H₅⁴⁺ as a twisted bow tie: a two-sided bound from Temple's inequality, with the next level bounded by Sturmians

An electron moves around these fixed nuclei, with positions (x, y, z) in bohr:
  1: charge 1 at (0, 0, 0)
  2: charge 1 at (0.48, 0, 1.04)
  3: charge 1 at (−0.48, 0, 1.04)
  4: charge 1 at (0, 0.48, −1.04)
  5: charge 1 at (0, −0.48, −1.04)
E is the ground-state energy. In atomic units, without the constant repulsion between the nuclei, H = −∇²/2 + V, where V is the sum over the nuclei of −(charge)/(distance from the nucleus). Write Δ for ∇².
A variational calculation with many Gaussians gives E ≈ −3.7797 (computed). It guides the search, but the proof does not rely on it. The task is to bound E from both sides, without a basis set. Proved bounds are rounded outwards at each step, and the window comes from the printed bounds.

Let E₁ be the next level among states that are even in x and y, as the lowest one is. On these states (H − E)(H − E₁) ≥ 0, as no level lies between. For a trial state with mean ⟨H⟩ < E₁ and variance σ² = ⟨H²⟩ − ⟨H⟩², that gives
  ⟨H⟩ − σ²/(E₁ − ⟨H⟩) ≤ E ≤ ⟨H⟩ (Temple's inequality).
E₁ may be replaced by a proved lower bound that is still above ⟨H⟩, but not by a variational estimate, which is too high. So first bound E₁ from below.

Let T = (k² − ∇²)/2. By the Birman–Schwinger principle, H has as many levels below −k²/2 as −kT⁻¹V has eigenvalues above k. For one nucleus of charge Z, that operator's eigenvalues are Z/n, and its eigenfunctions are the Sturmians of shell n, which are hydrogen-like orbitals that all have the exponent k. Keep the shells n ≤ N on each nucleus, and raise its other eigenvalues to Z/(N + 1). In the inner product ⟨f|T|g⟩, that gives
  −kT⁻¹V ≤ C + F,
where the number C is the sum of Z/(N + 1) over the nuclei, and F is the sum of Z(1/n − 1/(N + 1)) times the projection on each shell that is kept. F has finite rank, so its eigenvalues are those of a small matrix of the Sturmians' overlaps. These are polynomials times exponentials, such as (1 + kR) exp(−kR) for two 1s Sturmians a distance R apart. If C plus F's second largest eigenvalue on these states is at most k, then E₁ ≥ −k²/2. Each step tries one more shell on each group of nuclei, up to N = 3, and keeps the best if it gains enough. Here are the smallest such k, rounded up, as shells are added, where N is listed for the groups of nuclei {1} and {2, 3, 4, 5}:
  N | size of the matrix | C | k | F's two largest eigenvalues | −k²/2, rounded down
  1, 1 | 3 | 2.500 | 3.1 | 0.697, 0.593 | −4.81
  2, 1 | 5 | 2.333 | 3 | 0.824, 0.658 | −4.50
  1, 2 | 9 | 1.833 | 2.7 | 1.097, 0.864 | −3.65 (kept)
  2, 2 | 11 | 1.667 | 2.63 | 1.250, 0.952 | −3.46
  1, 3 | 21 | 1.500 | 2.56 | 1.406, 1.050 | −3.28 (kept)
  2, 3 | 23 | 1.333 | 2.49 | 1.584, 1.152 | −3.11 (kept)
One more step, not shown, raises the bound by less than 5% of its distance from the computed E, so it is not kept. At k = 2.49, the condition was verified in interval arithmetic, which proves E₁ ≥ −3.11.

Terms that are alike share a coefficient, and are written as sums:
  Σ is over all the nuclei
  Σ_A is over nucleus 1
  Σ_B is over nuclei 2, 3, 4 and 5
  Σ_K is over the pairs (2, 3) and (4, 5), 0.96 apart
  Σ_L is over the pairs (1, 2), (1, 3), (1, 4) and (1, 5), 1.1 apart
  Σ_T is over the triples (1, 2, 3) and (1, 4, 5)
Inside a sum, a, b and d are the electron's distances from the first, second and third nucleus. So |∇a| = 1 and Δa = 2/a, and c = ∇a·∇b is the cosine of the angle between the directions to the two nuclei. Also r² = x² + y² + z².

Now take ψ = P, with P a combination of Slater-like functions, so that Hψ = VP − ΔP/2. The variance is the mean square of Hψ/ψ − ⟨H⟩, the deviation of the local energy. The tables of regions show where that is large, but do not steer the search. Each round scans a fixed list of functions, with exponents and constants sized from the variational calculation, skipping any that are nearly combinations of those in use. Of the candidates that do not raise ⟨H⟩ too far, it keeps the one that gives the least σ². The others shown are sampled afterwards, favouring a low σ² or ⟨H⟩ but leaving out near-ties with the one kept. These rounds are only computed, and the last state is then treated rigorously.

Using the computed E, draw an exponent at random near 0.9√(−2E), and round it. Start with equal orbitals on all the nuclei, P = Σ(exp(−2.6a)).
Then ⟨H⟩ ≈ −3.41 and σ² ≈ 7.2. Temple's correction is about 7.2/0.30 ≈ 24.

Round 1. The variance comes from these regions:
  region | probability | share of σ² | mean deviation there
  within 0.3 of nucleus 1 | 4% | 14% | 2
  within 0.3 of nucleus 2, 3, 4 or 5 | 13% | 74% | 4
  elsewhere | 83% | 12% | −0.7
Some of the candidates have these Laplacians:
  f = Σ_K(ab exp(−1.3a − 1.3b)), Δf = Σ_K((2a/b + 2b/a − 2.6a(2 + c) − 2.6b(2 + c) + 2c + 3.38ab(1 + c)) exp(−1.3a − 1.3b)).
  f = Σ_B(a² exp(−4a)), Δf = Σ_B((6 − 24a + 16a²) exp(−4a)).
  f = Σ_L((a + b) exp(−1.3a − 1.3b)), Δf = Σ_L((2/a − 2.6(a + b)/a + 2/b − 2.6(a + b)/b − 5.2(1 + c) + 3.38(1 + c)(a + b)) exp(−1.3a − 1.3b)).
  f = Σ_L(exp(−1.3a − 1.3b)), Δf = Σ_L((−2.6/a − 2.6/b + 3.38(1 + c)) exp(−1.3a − 1.3b)).
With the coefficients that minimize σ² for each of the 84 candidates, the results include:
  function | its coefficient | ⟨H⟩ | σ²
  Σ_K(ab exp(−1.3a − 1.3b)) | 4.0 | −3.529 | 0.626
  Σ_B(a² exp(−4a)) | 7.0 | −3.575 | 1.07
  Σ_L((a + b) exp(−1.3a − 1.3b)) | 2.9 | −3.745 | 0.148
  Σ_L(exp(−1.3a − 1.3b)) | 76 | −3.721 | 0.353
Keep Σ_L((a + b) exp(−1.3a − 1.3b)). Rounded, P = Σ(exp(−2.6a)) + 3 Σ_L((a + b) exp(−1.3a − 1.3b)).
Then ⟨H⟩ ≈ −3.74 and σ² ≈ 0.15. Temple's correction is about 0.15/0.63 ≈ 0.24.

Round 2. The variance comes from these regions:
  region | probability | share of σ² | mean deviation there
  within 0.3 of nucleus 1 | 3% | 10% | −0.6
  within 0.3 of nucleus 2, 3, 4 or 5 | 5% | 13% | −0.2
  in between | 91% | 76% | 0.03
  over 2 from every nucleus | 1% | 1% | 0.41
Some of the candidates have these Laplacians:
  f = Σ_A(exp(−2.6a)/(3 + a)), Δf = Σ_A((−5.2/(a(3 + a)) + 6.76/(3 + a) − 2/(a(3 + a)²) + 5.2/(3 + a)² + 2/(3 + a)³) exp(−2.6a)).
  f = Σ_L((a + b)² exp(−1.3a − 1.3b)), Δf = Σ_L((4(a + b)/a − 2.6(a + b)²/a + 4(a + b)/b − 2.6(a + b)²/b + 4(1 + c) − 10.4(1 + c)(a + b) + 3.38(1 + c)(a + b)²) exp(−1.3a − 1.3b)).
With the coefficients that minimize σ² for each of the 83 candidates, the results include:
  function | its coefficient | ⟨H⟩ | σ²
  Σ_L(exp(−1.3a − 1.3b)) | 4.9 | −3.7730 | 0.0328
  Σ_T(exp(−0.87a − 0.87b − 0.87d)) | 9.1 | −3.7725 | 0.0270
  Σ_A(exp(−2.6a)/(3 + a)) | 1.2 | −3.7480 | 0.134
  Σ_L((a + b)² exp(−1.3a − 1.3b)) | −0.79 | −3.7722 | 0.0655
Keep Σ_T(exp(−0.87a − 0.87b − 0.87d)). Rounded, P = Σ(exp(−2.6a)) + 2.6 Σ_L((a + b) exp(−1.3a − 1.3b)) + 9 Σ_T(exp(−0.87a − 0.87b − 0.87d)).
Then ⟨H⟩ ≈ −3.772 and σ² ≈ 0.027. Temple's correction is about 0.027/0.66 ≈ 0.041.

Round 3. The variance comes from these regions:
  region | probability | share of σ² | mean deviation there
  within 0.3 of nucleus 1 | 4% | 38% | −0.5
  within 0.3 of nucleus 2, 3, 4 or 5 | 5% | 9% | 0.08
  in between | 91% | 52% | 0.01
  over 2 from every nucleus | under 0.5% | 1% | 0.26
Some of the candidates have these Laplacians:
  f = Σ_A(a³ exp(−2.6a)), Δf = Σ_A((12a − 20.8a² + 6.76a³) exp(−2.6a)).
  f = Σ_L(ab exp(−1.3a − 1.3b)), Δf = Σ_L((2a/b + 2b/a − 2.6a(2 + c) − 2.6b(2 + c) + 2c + 3.38ab(1 + c)) exp(−1.3a − 1.3b)).
  f = Σ_K((a² − b²) exp(−4a) + (b² − a²) exp(−4b)), Δf = Σ_K((−24a + 8b²/a + 16a² − 16b² + 16bc) exp(−4a) + (8a²/b − 24b − 16a² + 16ac + 16b²) exp(−4b)).
  f = Σ_L(a exp(−2.6b)), Δf = Σ_L((2/a − 5.2a/b + 6.76a − 5.2c) exp(−2.6b)).
  f = Σ_L(exp(−2.6a − 1.3b)), Δf = Σ_L((−5.2/a − 2.6/b + 1.69(5 + 4c)) exp(−2.6a − 1.3b)).
  f = Σ_L(exp(−0.52a − 2.08b)), Δf = Σ_L((−1.04/a − 4.16/b + 0.2704(17 + 8c)) exp(−0.52a − 2.08b)).
With the coefficients that minimize σ² for each of the 82 candidates, the results include:
  function | its coefficient | ⟨H⟩ | σ²
  Σ_L(exp(−1.3a − 1.3b)) | 2.9 | −3.7787 | 0.00460
  Σ_A(a³ exp(−2.6a)) | −1.3 | −3.7771 | 0.0192
  Σ_L(ab exp(−1.3a − 1.3b)) | −2.0 | −3.7788 | 0.00632
  Σ_K((a² − b²) exp(−4a) + (b² − a²) exp(−4b)) | 0.13 | −3.7721 | 0.0242
  Σ_L(a exp(−2.6b)) | −0.34 | −3.7774 | 0.0103
  Σ_L(exp(−2.6a − 1.3b)) | 0.76 | −3.7758 | 0.0135
  Σ_L(exp(−0.52a − 2.08b)) | −0.80 | −3.7750 | 0.0178
Keep Σ_L(exp(−1.3a − 1.3b)). Rounded, P = Σ(exp(−2.6a)) + 2.9 Σ_L((a + b) exp(−1.3a − 1.3b)) + 7 Σ_T(exp(−0.87a − 0.87b − 0.87d)) + 3 Σ_L(exp(−1.3a − 1.3b)).
Then ⟨H⟩ ≈ −3.7787 and σ² ≈ 0.0046. Temple's correction is about 0.0046/0.67 ≈ 0.0069.

Round 4. The variance comes from these regions:
  region | probability | share of σ² | mean deviation there
  within 0.3 of nucleus 1 | 4% | 7% | 0.01
  within 0.3 of nucleus 2, 3, 4 or 5 | 5% | 11% | −0.08
  in between | 91% | 78% | within ±0.005
  over 2 from every nucleus | under 0.5% | 4% | 0.23
Some of the candidates have these Laplacians:
  f = Σ_B(a² exp(−10a)), Δf = Σ_B((6 − 60a + 100a²) exp(−10a)).
  f = Σ_B(a³ exp(−2.6a)), Δf = Σ_B((12a − 20.8a² + 6.76a³) exp(−2.6a)).
With the coefficients that minimize σ² for each of the 81 candidates, the results include:
  function | its coefficient | ⟨H⟩ | σ²
  Σ_L((a + b)² exp(−1.3a − 1.3b)) | −0.29 | −3.77962 | 0.00163
  Σ_B(a² exp(−10a)) | 1.9 | −3.77870 | 0.00427
  Σ_B(a³ exp(−2.6a)) | −0.25 | −3.77942 | 0.00252
  Σ_T(abd exp(−0.87a − 0.87b − 0.87d)) | −0.74 | −3.77955 | 0.00188
Keep Σ_L((a + b)² exp(−1.3a − 1.3b)). Rounded, P = Σ(exp(−2.6a)) + 3.8 Σ_L((a + b) exp(−1.3a − 1.3b)) + 6.6 Σ_T(exp(−0.87a − 0.87b − 0.87d)) + 2.2 Σ_L(exp(−1.3a − 1.3b)) − 0.3 Σ_L((a + b)² exp(−1.3a − 1.3b)).
Then ⟨H⟩ ≈ −3.7796 and σ² ≈ 0.0016. Temple's correction is about 0.0016/0.67 ≈ 0.0024.

Round 5. The variance comes from these regions:
  region | probability | share of σ² | mean deviation there
  within 0.3 of nucleus 1 | 4% | 1% | 0.009
  within 0.3 of nucleus 2, 3, 4 or 5 | 5% | 33% | −0.05
  in between | 91% | 65% | 0.003
  over 2 from every nucleus | under 0.5% | 1% | −0.07
Some of the candidates have these Laplacians:
  f = r² exp(−2.6√(2 + r²)), Δf = (6 + 6.76r⁴/(2 + r²) + 2.6r⁴/((2 + r²)√(2 + r²)) − 18.2r²/√(2 + r²)) exp(−2.6√(2 + r²)).
  f = Σ_K(exp(−0.52a − 2.08b) + exp(−2.08a − 0.52b)), Δf = Σ_K((−1.04/a − 4.16/b + 0.2704(17 + 8c)) exp(−0.52a − 2.08b) + (−4.16/a − 1.04/b + 0.2704(17 + 8c)) exp(−2.08a − 0.52b)).
  f = Σ_L(exp(−5a − 5b)), Δf = Σ_L((−10/a − 10/b + 50 + 50c) exp(−5a − 5b)).
  f = Σ_L((a² − b²) exp(−10a)), Δf = Σ_L((−60a + 20b²/a + 100a² − 100b² + 40bc) exp(−10a)).
  f = Σ_L((b² − a²) exp(−4b)), Δf = Σ_L((8a²/b − 24b − 16a² + 16ac + 16b²) exp(−4b)).
With the coefficients that minimize σ² for each of the 79 candidates, the results include:
  function | its coefficient | ⟨H⟩ | σ²
  r² exp(−2.6√(2 + r²)) | no gain (meaning under about 1%)
  Σ_K(exp(−0.52a − 2.08b) + exp(−2.08a − 0.52b)) | 2.5 | −3.77968 | 7.75×10⁻⁴
  Σ_L(exp(−5a − 5b)) | no gain
  Σ_L((a² − b²) exp(−10a)) | no gain
  Σ_L((b² − a²) exp(−4b)) | 0.060 | −3.77961 | 0.00129
Keep Σ_K(exp(−0.52a − 2.08b) + exp(−2.08a − 0.52b)). Rounded, P = Σ(exp(−2.6a)) + 7.8 Σ_L((a + b) exp(−1.3a − 1.3b)) + 4.7 Σ_T(exp(−0.87a − 0.87b − 0.87d)) + 9.7 Σ_L(exp(−1.3a − 1.3b)) − 0.53 Σ_L((a + b)² exp(−1.3a − 1.3b)) + 2.5 Σ_K(exp(−0.52a − 2.08b) + exp(−2.08a − 0.52b)).
Then ⟨H⟩ ≈ −3.7797 and σ² ≈ 7.9×10⁻⁴. Temple's correction is about 7.9×10⁻⁴/0.67 ≈ 0.0012.
One more round still finds a gain, but only five rounds were planned, so stop here.

For the last state kept, integration with interval arithmetic on boxes, with separate bounds at the nuclei and far away, gives −3.77973 ≤ ⟨H⟩ ≤ −3.77964 and σ² ≤ 7.92×10⁻⁴. Temple's correction is at most 7.92×10⁻⁴/0.669 ≤ 0.00119, which proves −3.78092 ≤ E ≤ −3.77964, a window of 0.0013.